Bound states of a waveguide junction with three leads

· · · · · · ↑ · ·
· · · · · A B · ·
· · · · · C · · ·
D · ↑ · E F G H I
J K L M N O · · ·
P · · · Q · · · ·
· · · · R · · · ·
· · · · S → · · ·

The lettered columns are 2, 3, 2, 2, 3, 2, 2, 3 and 3 wide, and the rows, from the top, 3, 3, 3, 3, 2, 3 and 3 high. Each arrow continues its row or column to infinity. With hard walls, bound the eigenvalues λₙ of −∇² below the continuum.

Bounds are rounded outwards (lower ones down, upper ones up). Gaps and binding energies come from the printed numbers.

The leads are 2 and 3 wide, so the continuum's edge is π²/9 = 1.096623. Hersch's method gives each shared border its own number p, and adds p∫ψ² over that border to the energy on one side and −p∫ψ² on the other, which changes nothing in total. Each piece then separates into intervals with these Robin coefficients at their ends (∞ at walls), and λ₁ is at least the lowest piece's level. The table gives each interval's two coefficients and its ground state, with rounded constants and coordinates measured within the piece, and adds up the exact levels, each rounded down.

piece | x ends: ground state | y ends: ground state | level ≥
A | (∞, 0.67): sin(1.07x) | (−0.83, ∞): sinh(0.818(3−y)) | 1.136 − 0.669 = 0.467
B | (−0.67, ∞): sinh(0.523(2−x)) | (∞, 1.41): sin(0.864y) | −0.274 + 0.746 = 0.472
C | (∞, ∞): sin(πx/2) | (−1.41, 0.83): cosh(1.41(3−y) + 0.68) | 2.467 − 1.989 = 0.478
D | (∞, ∞): sin(πx/2) | (−1.41, ∞): sinh(1.41(3−y)) | 2.467 − 1.987 = 0.480
E | (∞, 0.04): sin(0.548x) | (−0.15, ∞): sin(0.405(3−y)) | 0.300 + 0.164 = 0.464
F | (−0.04, 0.79): sin(0.473(2−x) + 0.54) | (0.12, 1.41): sin(0.492(3−y) + 0.34) | 0.224 + 0.241 = 0.465
G | (−0.79, 0.79): exp(−0.79x) | (∞, ∞): sin(πy/3) | −0.625 + 1.096 = 0.471
H | (−0.79, 0.8): sinh(0.790(3−x) + 2.5) | (∞, ∞): sin(πy/3) | −0.624 + 1.096 = 0.472
I | (−0.8, ∞): sinh(0.786(3−x)) | (∞, ∞): sin(πy/3) | −0.618 + 1.096 = 0.478
J | (∞, −0.54): sinh(0.247x) | (1.42, 1.41): sin(0.730y + 0.47) | −0.061 + 0.532 = 0.471
K | (0.54, −0.79): cosh(0.793x + 0.83) | (∞, ∞): sin(πy/3) | −0.629 + 1.096 = 0.467
L | (0.79, −0.55): sinh(0.523x + 0.80) | (∞, 1.41): sin(0.864y) | −0.274 + 0.746 = 0.472
M | (0.55, −0.78): cosh(0.792x + 0.86) | (∞, ∞): sin(πy/3) | −0.628 + 1.096 = 0.468
N | (0.78, 0.3): sin(0.509x + 0.58) | (0.79, 0.15): sin(0.455y + 0.52) | 0.258 + 0.207 = 0.465
O | (−0.3, ∞): sin(0.526(2−x)) | (∞, −0.12): sin(0.434y) | 0.277 + 0.188 = 0.465
P | (∞, ∞): sin(πx/2) | (∞, −1.42): sinh(1.41y) | 2.467 − 1.988 = 0.479
Q | (∞, ∞): sin(πx/3) | (0.79, −0.79): exp(0.79y) | 1.096 − 0.625 = 0.471
R | (∞, ∞): sin(πx/3) | (0.47, −0.79): cosh(0.793y + 0.68) | 1.096 − 0.630 = 0.466
S | (∞, 0.79): sin(0.786x) | (∞, −0.47): sinh(0.385y) | 0.618 − 0.149 = 0.469

The leads at B and L, with p = −1.41, have π²/4 − 1.41² ≥ 0.479 and the lead at S, with p = −0.79, has π²/9 − 0.79² ≥ 0.472. So λ₁ ≥ 0.464.

Cutting off a lead 1.5 widths down with a Robin wall of coefficient κ leaves a tail that costs at least its threshold minus κ². So λₙ is at least the smaller of that and the cut region's n-th level, which finite elements bound by Lehmann–Goerisch. The same functions, with tails that decay at the rate κ, give upper bounds. Binding is the edge minus the upper bound.

n | widest lead's κ | lower | upper | binding/edge | gap/binding
1 | 0.7582 | 0.521507 | 0.521513 | 52.4% | 0.0010%
2 | 0.4162 | 0.923253 | 0.923316 | 15.8% | 0.036%
3 | 0.2687 | 1.02434 | 1.02437 | 6.59% | 0.042%
4 | 0.1191 | 1.08236 | 1.08242 | 1.30% | 0.42%

Neumann cuts at the arrows' tails (Robin ones in narrower leads) leave level 5 at or above 1.211, so exactly four levels lie below the edge. The maps give the trial probabilities in percent (uncertified), with the sign of ψ, or ± where both signs matter.

n = 1, with under 1% in the leads:
 ·  ·  ·  ·  · <1 <1  ·  ·
 ·  ·  ·  ·  · <1  ·  ·  ·
<1  ·  ·  · 24 16  2 <1 <1
<1 <1 <1  2 42 12  ·  ·  ·
<1  ·  ·  ·  2  ·  ·  ·  ·
 ·  ·  ·  · <1  ·  ·  ·  ·
 ·  ·  ·  · <1  ·  ·  ·  ·

n = 2, with under 1% in the leads:
  ·   ·   ·   ·   ·  <1  <1   ·   ·
  ·   ·   ·   ·   ·  −1   ·   ·   ·
 <1   ·   ·   ·  −9 −26  −8  −2  <1
 <1  +1  +4  +9 +27  ±2   ·   ·   ·
 <1   ·   ·   ·  +8   ·   ·   ·   ·
  ·   ·   ·   ·  +2   ·   ·   ·   ·
  ·   ·   ·   ·  +1   ·   ·   ·   ·

n = 3, with 30% in the leads:
  ·   ·   ·   ·   ·  <1  <1   ·   ·
  ·   ·   ·   ·   ·  <1   ·   ·   ·
 <1   ·   ·   ·  <1  +1  <1  <1  <1
 <1  −1  −1  −1  −1  <1   ·   ·   ·
 <1   ·   ·   ·  +1   ·   ·   ·   ·
  ·   ·   ·   · +19   ·   ·   ·   ·
  ·   ·   ·   · +45   ·   ·   ·   ·

n = 4, with 3% in the leads:
  ·   ·   ·   ·   ·  <1  <1   ·   ·
  ·   ·   ·   ·   ·  <1   ·   ·   ·
 <1   ·   ·   ·  ±1  +3  +3  +1  <1
 +6 +33 +35  +8  −4  −1   ·   ·   ·
 <1   ·   ·   ·  −1   ·   ·   ·   ·
  ·   ·   ·   ·  <1   ·   ·   ·   ·
  ·   ·   ·   ·  +1   ·   ·   ·   ·